²⁷Na in the d5/2–s1/2–d3/2 shell model with a contact force, spin 5/2

²⁷Na is modelled as three protons and eight neutrons outside an inert ¹⁶O core, in the finite basis of the orbits 0d5/2, 1s1/2 and 0d3/2 at ε = 0, 0.9 and 5.1 MeV. They interact only through the contact force −C b³ δ(r₁ − r₂), for oscillator orbitals of length b, with C = 40 MeV for pairs of isospin 0 and 50 MeV for isospin 1. Bound E, the lowest of the 2,361 levels with spin I = 5/2.

Bounds are rounded outwards (lower ones down, upper ones up). Gaps come from the printed numbers, and each set of other percentages is rounded to sum to 100%, counting any unlisted rest.

Diagonal elements of the interaction V, in MeV:
d5/2–d5/2, J = 0…5: −2.50, −1.09, −0.57, −0.61, −0.24, −0.95
d5/2–s1/2, J = 2, 3: −0.32, −0.79 (T = 0) and −0.60, 0 (T = 1)
d5/2–d3/2, J = 1…4: −2.40, −0.95, −0.50, −0.95 (T = 0) and 0, −0.29, 0, −0.95 (T = 1)
s1/2–s1/2, J = 0, 1: −2.03, −1.63
s1/2–d3/2, J = 1, 2: −0.79, −0.48 (T = 0) and 0, −0.40 (T = 1)
d3/2–d3/2, J = 0…3: −1.67, −0.80, −0.33, −0.80
Between J = 0 pairs in d5/2, s1/2, d3/2, V ≈ [−2.50, −0.86, −2.04; −0.86, −2.03, −0.70; −2.04, −0.70, −1.67].

Average over all determinants of protons (d5/2)³, neutrons (d5/2)⁶ (s1/2)². Pair counts times means of the unrounded V, isospin 0 then 1, are 10.5·(−0.857) + 25.5·(−0.500) for d5/2–d5/2, 3·(−0.595) + 15·(−0.248) for d5/2–s1/2 and 1·(−2.034) for s1/2–s1/2. With Σε = 1.8, this centroid, taken without regard to spin, is −27.49.

H is the sum over 55 pairs of V + (ε₁ + ε₂)/10, whose lowest eigenvalues, with their (J, T), are at least −4.311 (0, 1), −3.360 (1, 0), −1.547 (2, 1) and −1.366 (0, 1). So E ≥ 55·(−4.311) ≥ −237.11. By Sasaki's bound one pair state holds at most (11 − 1)/2 = 5 pairs, so filling the multiplets gives E ≥ 15·(−4.311) + 15·(−3.360) + 25·(−1.547) ≥ −153.74.

Minimizing ⟨H⟩ over two-body density matrices that obey necessary conditions gives a lower bound. Coupled to good angular momentum, the matrix has 63 entries, with ⟨I²⟩ = 35/4 (which fixes the spin only on average) and ⟨T²⟩ ≥ 35/4. D, Q and G require ⟨O†O⟩ ≥ 0 for O = aa, a†a† and a†a, and T1 and T2 require ⟨O†O + OO†⟩ ≥ 0 for a†a†a† and a†a†a, in blocks labelled by the rank and isospin of O. Where a row's optimum clearly violates a block not yet imposed, one is named. The last row gives up isospin averaging, to fix exactly Z = 3 valence protons.
conditions | blocks, largest size | E ≥ | gap | violated eigenvalue | time
D | 10, 5 | −156.03 | 3521% | G(1, 0): −10 | 40 ms
DQ | 20, 5 | −150.74 | 3372% | G(1, 0): −4.5 | 60 ms
DG | 22, 8 | −39.39 | 235% | Q(3, 0): −0.23 | 70 ms
DQG | 32, 8 | −37.43 | 180% | T2(3/2, 1/2): −0.20 | 80 ms
+T1 | 45, 22 | −35.82 | 135% | T2(3/2, 1/2): −0.082 | 0.2 s
+T2 | 60, 66 | −34.43 | 95% | – | 1 s
+sharp Z | 64, 130 | −32.29 | 35% | – | 15 s
From above, diagonalization (10,014 states, 1 s) gives −31.04. So −32.29 ≤ E ≤ −31.04 MeV, with the lower bound from the +sharp Z row, whose own certificate isn't printed. Gaps to that upper bound are shares of 3.55 MeV, the trial state's gain below the centroid.

In the trial state, the DQG certificate's squares make up its gap of 6.39 MeV (G 76%, D 13%, Q 11%). Of its 12 G blocks, these matter most. Listed, from unrounded values, are the lowest eigenvalue at the DQ optimum, the MeV lost if the block is dropped, its squares' value in the trial state, and the main transitions in its leading square.
block | eigenvalue | loss | value | transitions
(1, 0) | −4.50 | 17 | 0.47 | 53% d3/2→d5/2, 24% d3/2→d3/2, 10% d5/2→d3/2
(3, 0) | −2.55 | 6.4 | 0.98 | 57% d3/2→d5/2, 27% d3/2→d3/2, 9% d5/2→d5/2
(2, 0) | −3.23 | 2.9 | 0.60 | 54% d3/2→s1/2, 23% s1/2→d5/2, 7% d5/2→s1/2
(1, 1) | −1.76 | 2.9 | 2.46 | 49% d3/2→d5/2, 18% d5/2→d5/2, 15% s1/2→s1/2
(2, 1) | −0.79 | 0.037 | 0.18 | 35% d3/2→s1/2, 24% d3/2→d5/2, 18% d3/2→d3/2
(0, 1) | −1.10 | 0.019 | 0.12 | 86% s1/2→s1/2, 14% d5/2→d5/2
(4, 0) | −1.81 | 0.018 | 0.06 | 78% d3/2→d5/2, 19% d5/2→d3/2

The orbits' occupations (uncertified), and the number of pairs in the fullest J = 0 isotriplet:
optimum | d5/2 | s1/2 | d3/2 | pairs
DQ | 6.00 | 2.00 | 3.00 | 31.95
DQG | 7.25 | 2.24 | 1.51 | 2.28
+T1 | 7.44 | 2.39 | 1.17 | 2.68
+T2 | 8.03 | 2.20 | 0.78 | 2.35
diagonalization | 8.10 | 2.50 | 0.40 | 2.19

The lowest level of each of these spins, with the same H, has these two lower bounds and upper bound:
I | DQG | +T2, proton number fixed exactly | E ≤
1/2 | −38.00 | −33.04 | −31.00
3/2 | −37.79 | −32.78 | −29.88
5/2 | −37.43 | −32.29 | −31.04
7/2 | −36.91 | −31.52 | −28.88
9/2 | −36.24 | −30.46 | −28.77
11/2 | −35.41 | −29.12 | −25.96
13/2 | −34.42 | −27.51 | −25.24
These figures can't order I = 1/2, 3/2 or 7/2 against I = 5/2. Above the I = 5/2 level, I = 9/2 lies at 0.58 to 3.52, I = 11/2 lies at 1.92 to 6.33 and I = 13/2 lies at 3.53 to 7.05 MeV.